Ground-state bootstrap of coupled anharmonic modes

On the whole of ℝ², with ħ = 1, H = 0.5p_x² + p_y² + V and
  V = 0.5x⁴ + 0.5y⁴ − 0.5x²y + xy.
Bound the ground energy E₀ on both sides.

Bounds, including derived ones, are rounded outwards (lower ones down, upper ones up). Widths, growth factors and percentages come from the printed numbers, and keep two significant digits.

The partial derivatives of V are
  V_x = 2x³ − xy + y
  V_y = 2y³ − 0.5x² + x
Stationarity, ⟨[H, O]⟩ = 0, gives
  O = xp_x: ⟨p_x²⟩ = 2⟨x⁴⟩ − ⟨x²y⟩ + ⟨xy⟩
  O = yp_y: ⟨p_y²⟩ = ⟨y⁴⟩ − 0.25⟨x²y⟩ + 0.5⟨xy⟩
  O = p_x: 2⟨x³⟩ − ⟨xy⟩ + ⟨y⟩ = 0
  O = p_y: 2⟨y³⟩ − 0.5⟨x²⟩ + ⟨x⟩ = 0
So E₀ = ⟨ε⟩, with ε = 1.5x⁴ + 1.5y⁴ − 1.25x²y + 2xy.

Every state has ⟨O†O⟩ ≥ 0, and the ground state also has ⟨O†[H, O]⟩ ≥ 0, as O cannot lower its energy. For O = ∂_x + W, with a polynomial W, these are ⟨P⟩ ≥ 0 and ⟨N⟩ ≥ 0, where
  P = xV_x + W² − W_x, N = ½V_xx − 2WV_x + 0.5W_x² + W_y², and likewise in the other variables, with their own ⟨p²⟩ from above as the first term of P.

From below:
  O = ∂_x + 0.1 + x + 0.4y − 0.1y²: P₁ = 2x⁴ + 0.01y⁴ − x²y − 0.2xy² − 0.08y³ + x² + 1.8xy + 0.14y² + 0.2x + 0.08y − 0.99
  O = ∂_y + 0.1 + 0.4x + 0.8y − 0.3x² + 0.1y²: P₂ = 0.09x⁴ − 0.06x²y² + 1.01y⁴ − 0.24x³ − 0.73x²y + 0.08xy² + 0.16y³ + 0.1x² + 1.14xy + 0.66y² + 0.08x − 0.04y − 0.79
  ε − 0.5P₁ − P₂ = 0.41x⁴ + 0.06x²y² + 0.485y⁴ + 0.24x³ − 0.02x²y + 0.02xy² − 0.12y³ − 0.6x² − 0.04xy − 0.73y² − 0.18x + 1.285
This equals 0.66 + vᵀGv, where the positive pivots of G's Gaussian elimination show that it is a sum of squares:
  v = (y², x², y, x, 1), G = [0.485, 0.03, −0.06, 0.01, −0.4; 0.03, 0.41, −0.01, 0.12, −0.33; −0.06, −0.01, 0.07, −0.02, 0; 0.01, 0.12, −0.02, 0.06, −0.09; −0.4, −0.33, 0, −0.09, 0.625], pivots ≈ 0.49, 0.41, 0.062, 0.020, 0.017
Hence E₀ ≥ 0.66.

From above:
  O = ∂_x + 2.3x + 0.1y: N₃ = −9.2x⁴ − 0.4x³y + 4.6x²y + 0.2xy² + 3x² − 4.6xy − 0.2y² − 0.5y + 2.655
  O = ∂_y + 0.1x + 1.8y: N₄ = −0.4xy³ − 7.2y⁴ + 0.1x³ + 1.8x²y − 0.2x² − 3.6xy + 3y² + 3.245
  −ε − 0.2N₃ − 0.26N₄ + 0.03V_x − 0.01V_y = 0.34x⁴ + 0.08x³y + 0.104xy³ + 0.372y⁴ + 0.034x³ − 0.138x²y − 0.04xy² − 0.02y³ − 0.543x² − 0.174xy − 0.74y² − 0.01x + 0.13y − 1.3747
This equals −2.02 + vᵀGv:
  v = (y², xy, x², y, x, 1), G = [0.372, 0.052, −0.008, −0.01, −0.0097, −0.378; 0.052, 0.016, 0.04, −0.0103, −0.00162, −0.0854; −0.008, 0.04, 0.34, −0.06738, 0.017, −0.274; −0.01, −0.0103, −0.06738, 0.016, −0.0016, 0.065; −0.0097, −0.00162, 0.017, −0.0016, 0.005, −0.005; −0.378, −0.0854, −0.274, 0.065, −0.005, 0.6453], pivots ≈ 0.37, 0.0087, 0.15, 0.0021, 0.0020, 0.026
Hence E₀ ≤ 2.02.

Give weight 1 to x and y and weight 2 to each momentum. Both conditions, for all O up to a total weight, and stationarity, for products of two such O, form a semidefinite program in the moments. Its least and greatest ⟨H⟩ bound E₀, and its duals are checked exactly. The width between the bounds is relative to the zero-point energy, E₀ − min V ≈ 1.83.

constraints | free moments | lower | upper | width | seconds
⟨V⟩ with position moments only | 14 | −0.5262 | none | — | 0.01
weight 2, without ⟨O†[H, O]⟩ ≥ 0 | 11 | 0.80 | none | — | 0.02
weight 2 (8 operators) | 17 | 0.80 | 1.98 | 0.64 | 0.03
weight 3 (16 operators) | 35 | 1.2945 | 1.377 | 0.045 | 0.09
weight 4 (30 operators) | 52 | 1.301869 | 1.3035 | 8.9×10⁻⁴ | 0.4
weight 5 (50 operators) | 85 | 1.30191779 | 1.3019222 | 2.4×10⁻⁶ | 2
weight 6 (80 operators) | 115 | 1.30191797 | 1.30191801 | 2.2×10⁻⁸ | 11

Trial states give E₀ ≤ 1.363 (Hartree product) and E₀ ≤ 1.30191798 (44 oscillator states a variable). The bootstrap's upper bound passes the first at weight 4.

With constraints left out at weight 4, each bound's distance from the opposite end of the best interval, [1.30191797, 1.30191798], grows by the factor in brackets:

restriction | lower | upper
momenta appear in no product | 1.286 (×320) | 1.91 (×380)
no product of two momenta | 1.30154 (×7.7) | 1.3041 (×1.4)
no O above weight 2 mixes variables | 1.3008 (×23) | 1.313 (×7.0)
⟨O†O⟩ only to weight 3 | 1.2971 (×98) | 1.332 (×19)
no O of weight 4 acts on x | 1.2992 (×55) | 1.334 (×20)

The same constraints bound other means. The further columns are uncertified.

mean of | certified at weight 4 | a loose optimum at weight 2, without ⟨O†[H, O]⟩ ≥ 0 | Hartree product state
x | [−0.1058, −0.1031] | −0.11 | −0.055
y | [0.1198, 0.1222] | 0.097 | 0.10
x² | [0.4116, 0.4145] | 0.67 | 0.37
y² | [0.4968, 0.4989] | 0.77 | 0.46
xy | [−0.1251, −0.1228] | −0.34 | −0.0055
x⁴ | [0.4521, 0.4543] | 0.48 | 0.37
p_x² | [0.6906, 0.6918] | 0.48 | 0.70

The covariance of x and y is in [−0.1128, −0.1098], so they are anticorrelated. The variance of x is at least 0.4, so the dipole sum rule makes its polarizability at least 4 × 0.4² ≥ 0.640. A Gaussian with variances 0.35 and 0.43, centred at (−0.04, 0.08), gives E₀ ≤ 1.3924, above the best upper bound by 4.9% of the zero-point energy.